Ising model on the square lattice: how to share the energy among clusters

The infinite square lattice consists of the integer points (x, y), with metric R² = x² + y². Each site has a spin σ = ±1, and H = Σ J σᵢσⱼ − Σ h σᵢ, counting each pair once, with couplings labelled by symmetry class.

class | R² | example | pairs per site
1 | 1 | (0,0) to (1,0) | 2
2 | 2 | (0,0) to (1,1) | 2
4 | 5 | (0,0) to (2,1) | 4

Bound the ground-state energy per site, E₀, for (J₁, J₂, J₄, h) = (3, −1, −1, 2), (6, 3, −1, 16) and (6, 4, 1, 24).

With spatial averages M = ⟨σ⟩ and C = ⟨σᵢσⱼ⟩, the energy per site is E = 2J₁C₁ + 2J₂C₂ + 4J₄C₄ − hM. If a cluster's energy ε averages to E over its symmetry images, then E₀ ≥ min ε. Equal shares divide each coefficient by the number of such terms in the cluster. Optimized shares, from a linear program, move weight between terms that are congruent under the lattice's symmetries. Consistent marginals also allow differences of congruent products that are not in H, which average to zero too. Every bound is checked exactly on all states. The clusters need not be nested, and a site's letter also stands for its value.

sites | cluster | terms in M, C₁, C₂, C₄ | states up to symmetry
4 | a (−1,−1), b (0,0), c (1,0), d (0,1) | 4, 2, 2, 2 | 12
6 | a (0,0), b (1,0), c (2,0), d (0,1), e (1,1), f (2,1) | 6, 7, 4, 2 | 24
9 | a (0,0), b (1,0), c (2,0), d (0,1), e (1,1), f (2,1), g (0,2), k (1,2), l (2,2) | 9, 12, 8, 8 | 102
10 | a (0,−1), b (2,−1), c (0,0), d (1,0), e (2,0), f (0,1), g (1,1), k (2,1), l (0,2), m (2,2) | 10, 11, 8, 10 | 288
12 | a (0,−1), b (1,−1), c (−1,0), d (0,0), e (1,0), f (2,0), g (−1,1), k (0,1), l (1,1), m (2,1), o (0,2), p (1,2) | 12, 16, 14, 16 | 570

The 6-site cluster can be checked by hand. The table below lists its states up to symmetry, with their sums of the terms in M, C₁, C₂, C₄, and their energies.
For (3, −1, −1, 2), equal shares for (M, C₁, C₂, C₄) are (−1/3, 6/7, −1/2, −2), which gives ε₁ ≥ −46/7. Adding (1/12)(a + c + d + f) − (1/6)(b + e) + (13/42)(ab + bc + de + ef) − (17/28)(ad + cf) − (1/42)be, which averages to 0, gives ε₁′ ≥ −16/3.
For (6, 3, −1, 16), equal shares are (−8/3, 12/7, 3/2, −2), which gives ε₂ ≥ −358/21. Adding −(53/84)(ab + bc + de + ef) + (73/84)(ad + cf) + (11/14)be, which averages to 0, gives ε₂′ ≥ −12.
For (6, 4, 1, 24), equal shares are (−4, 12/7, 2, 2), which gives ε₃ ≥ −96/7. Adding −(3/14)(ab + bc + de + ef) − (3/14)(ad + cf) + (9/7)be, which averages to 0, gives ε₃′ ≥ −12.

abcdef | sums of its terms | 42ε₁ | 3ε₁′ | 42ε₂ | 3ε₂′ | 7ε₃ | ε₃′
++++++ | 6, 7, 4, 2 | −84 | −6 | −84 | −6 | 0 | 0
+++++− | 4, 3, 2, 0 | 10 | 2 | −106 | −9 | −48 | −6
++++−+ | 4, 1, 0, 2 | −188 | −16 | −544 | −36 | −72 | −12
++++−− | 2, 1, −2, 0 | 50 | 6 | −278 | −26 | −72 | −12
+++−+− | 2, −1, 0, −2 | 104 | 10 | −128 | −12 | −96 | −12
+++−−− | 0, 1, −4, −2 | 288 | 28 | −12 | −16 | −72 | −12
++−++− | 2, 3, 0, −2 | 248 | 13 | 160 | 19 | −48 | −6
++−+−+ | 2, −3, 2, 0 | −178 | −14 | −314 | −21 | −64 | −10
++−+−− | 0, 1, 0, −2 | 204 | 11 | 240 | 20 | −16 | −4
++−−++ | 2, −1, 0, 2 | −232 | −14 | −464 | −36 | −40 | −4
++−−+− | 0, −1, −2, 0 | 6 | −3 | −198 | −8 | −40 | −4
++−−−+ | 0, −3, 0, 2 | −276 | −16 | −384 | −35 | −8 | −2
++−−−− | −2, 1, −2, 0 | 106 | 9 | 170 | 6 | 40 | 4
+−++−+ | 2, −1, −4, 2 | −148 | −16 | −716 | −36 | −96 | −12
+−++−− | 0, −1, −2, 0 | 6 | 0 | −198 | −8 | −40 | −4
+−+−+− | 0, −7, 4, −2 | −168 | −12 | −84 | −6 | −56 | −8
+−+−−− | −2, −1, 0, −2 | 160 | 16 | 320 | 20 | 16 | 4
+−−+−− | −2, 3, 0, −2 | 304 | 19 | 608 | 51 | 64 | 10
+−−−+− | −2, −3, 2, 0 | −122 | −11 | 134 | 11 | 48 | 6
+−−−−+ | −2, −1, 0, 2 | −176 | −8 | −16 | −4 | 72 | 12
+−−−−− | −4, 3, 2, 0 | 122 | 11 | 790 | 55 | 176 | 26
−+−−+− | −2, −1, −4, 2 | −92 | −16 | −268 | −4 | 16 | 4
−+−−−− | −4, 1, 0, 2 | −76 | −10 | 352 | 28 | 152 | 20
−−−−−− | −6, 7, 4, 2 | 84 | 6 | 1260 | 90 | 336 | 48

For (3, −1, −1, 2), take σ = −1 only where 2x + y ≡ 0, 1 mod 4 (4-site cell). Its moments (M, C₁, C₂, C₄) are (0, −1/2, 0, 1/2), so E₀ ≤ −5. The table gives a lowest state of each cluster under equal shares, and its lower bounds. Gaps, in brackets, are relative to the ordering energy (a uniformly random configuration’s energy minus this one’s), 5. Consistent marginals gain nothing over optimized shares on these clusters.

sites | lowest state | equal | optimized
4 | +−++ | −11 (120%) | −26/5 (4.0%)
6 | ++−−−+ | −46/7 (31%) | −16/3 (6.7%)
9 | ++−−−+++− | −47/9 (4.4%) | −5
10 | +−−+++−−−+ | −342/55 (24%) | −5
12 | +++−−+−++−−− | −37/7 (5.7%) | −5

So E₀ = −5. On 4 sites equal shares pick +−++, which, averaged over the cluster's symmetries, gives ⟨ab⟩ = −1 but ⟨cd⟩ = 1, although these are congruent.

For (6, 3, −1, 16), take σ = −1 only where 2x + y ≡ 0 mod 4 (4-site cell). Its moments are (1/2, 0, 0, 1/2), so E₀ ≤ −10. Gaps, in brackets, are relative to the ordering energy, 10. Consistent marginals gain nothing over optimized shares on these clusters.

sites | lowest state | equal | optimized
4 | +−++ | −24 (140%) | −38/3 (27%)
6 | +−++−+ | −358/21 (70%) | −12 (20%)
9 | ++++−++++ | −112/9 (24%) | −10
10 | +++−++−+++ | −722/55 (31%) | −10
12 | +++−+−+−+++− | −235/21 (12%) | −10

So E₀ = −10. On 4 sites equal shares pick +−++, which gives ⟨b⟩ = −1 but ⟨c⟩ = 1.

For (6, 4, 1, 24), take σ = −1 only at (0,0), with periods (2,0), (0,2) (4-site 2×2 cell). Its moments are (1/2, 0, 0, 0), so E₀ ≤ −12. Gaps, in brackets, are relative to the ordering energy, 12. Consistent marginals gain nothing over optimized shares on these clusters. An entry “same” repeats the bound to its left.

sites | lowest state | equal | optimized
4 | +−++ | −20 (67%) | −40/3 (11%)
6 | +++−+− | −96/7 (14%) | −12
9 | +++−−−+++ | −16 (33%) | −12
10 | +++−++−+++ | −1008/55 (53%) | −12
12 | +++−+−++++−+ | −12 | same

So E₀ = −12.

The linear programs for the two largest clusters took 0.2 s on 10 sites and 0.3 s on 12 sites.